A ground-state bootstrap for the pair of XX chains with Ising rungs

Each cell n ∈ ℤ has two spins ½, with Pauli matrices (Xₙ, Yₙ, Zₙ) and (X′ₙ, Y′ₙ, Z′ₙ), and

H = Σₙ [XₙXₙ₊₁ + YₙYₙ₊₁ + X′ₙX′ₙ₊₁ + Y′ₙY′ₙ₊₁ − 0.75 ZₙZ′ₙ].

Without a trial state, bound ⟨YₙYₙ₊₁⟩ and the energy per cell, e, in every translation-invariant ground state.

Bounds are rounded outwards (lower ones down, upper ones up). Widths and percentages come from the printed bounds.

A ground state is stationary and no local operator A can lower its energy, so ⟨[H, A]⟩ = 0 and ⟨A†[H, A]⟩ ≥ 0. For example,

[H, Xₙ] = 2i(−0.75YₙZ′ₙ − Yₙ₋₁Zₙ − ZₙYₙ₊₁),
[H, Zₙ] = 2i(−Xₙ₋₁Yₙ + Yₙ₋₁Xₙ + XₙYₙ₊₁ − YₙXₙ₊₁),
[H, X′ₙ] = 2i(−0.75ZₙY′ₙ − Y′ₙ₋₁Z′ₙ − Z′ₙY′ₙ₊₁),
[H, Z′ₙ] = 2i(−X′ₙ₋₁Y′ₙ + Y′ₙ₋₁X′ₙ + X′ₙY′ₙ₊₁ − Y′ₙX′ₙ₊₁).

A semidefinite program over locally translation-invariant density matrices on four spins (ordered 1, 1′, 2, …) gives only ⟨YₙYₙ₊₁⟩ ≤ 1. Each line adds one equation, or the real part of one inequality, rescaled and with its strings translated to the origin. It was picked for its gain and brevity, from up to 12 violated ones tried at that step. Its value at the previous optimum and the program's new bound follow. Any last steps that gained almost nothing are left out.
- A = 3X₁ + iY₁Z′₁: ⟨15Z₁Z′₁ − 4X₁X₂ − 36Y₁Y₂ − 4X′₁X′₂ − 4Y′₁Y′₂⟩ ≥ 9 (was −36.00), and now ⟨YₙYₙ₊₁⟩ ≤ 0.201.

Starting afresh from e ≤ 4.070:
- A = X₁ + iY₁Z′₁: ⟨3Z₁Z′₁ − 4X₁X₂ − 4Y₁Y₂ − 4X′₁X′₂ − 4Y′₁Y′₂⟩ ≥ 3 (was −16.28), and now e ≤ −0.749.
The short conditions tried left ⟨YₙYₙ₊₁⟩ ≥ −1 almost or wholly unchanged.

The state may be averaged over complex conjugation and over the Pauli strings that commute with H, which settles many equations. With the remaining ones that fit the window (for single strings A within it), and the inequalities of all A on k adjacent spins, the bounds are as follows. Widths are those of e, relative to the estimate |e| ≈ 2.62287 from the trial state below.

spins | k | equations | ⟨YₙYₙ₊₁⟩ | e | width / |e| | time
4 | 2 | 0 | −1 to 0.200 | −4.070 to −0.749 | 127% | 0.1 s
5 | 2 | 2 | −0.998 to 0.173 | −3.450 to −0.749 | 103% | 0.2 s
6 | 3 | 8 | −0.937 to −0.073 | −2.9244 to −1.283 | 63% | 1 s
7 | 3 | 54 | −0.873 to −0.114 | −2.904 to −1.315 | 61% | 19 s

A matrix-product state of bond dimension 32 has ⟨YₙYₙ₊₁⟩ = −0.6027 and proves e ≤ −2.62287. On six spins:

conditions | ⟨YₙYₙ₊₁⟩
equations only | −1 to 1
equations, k = 1 | −1 to 0.322
equations, k = 2 | −0.993 to 0.162
equations, k = 3 | −0.937 to −0.073
e ≤ −2.62287 only | −0.980 to −0.145
equations, k = 3, e ≤ −2.62287 | −0.936 to −0.200

On six spins positivity alone gives e ≥ −2.9262, and commutators raise that to −2.9244, closing about 0.6% of its gap to −2.62287. Without a trial state, the best bounds are −0.873 ≤ ⟨YₙYₙ₊₁⟩ ≤ −0.114 and −2.904 ≤ e ≤ −1.315. They come from the first table's row for seven spins. The programs' certificates are not printed.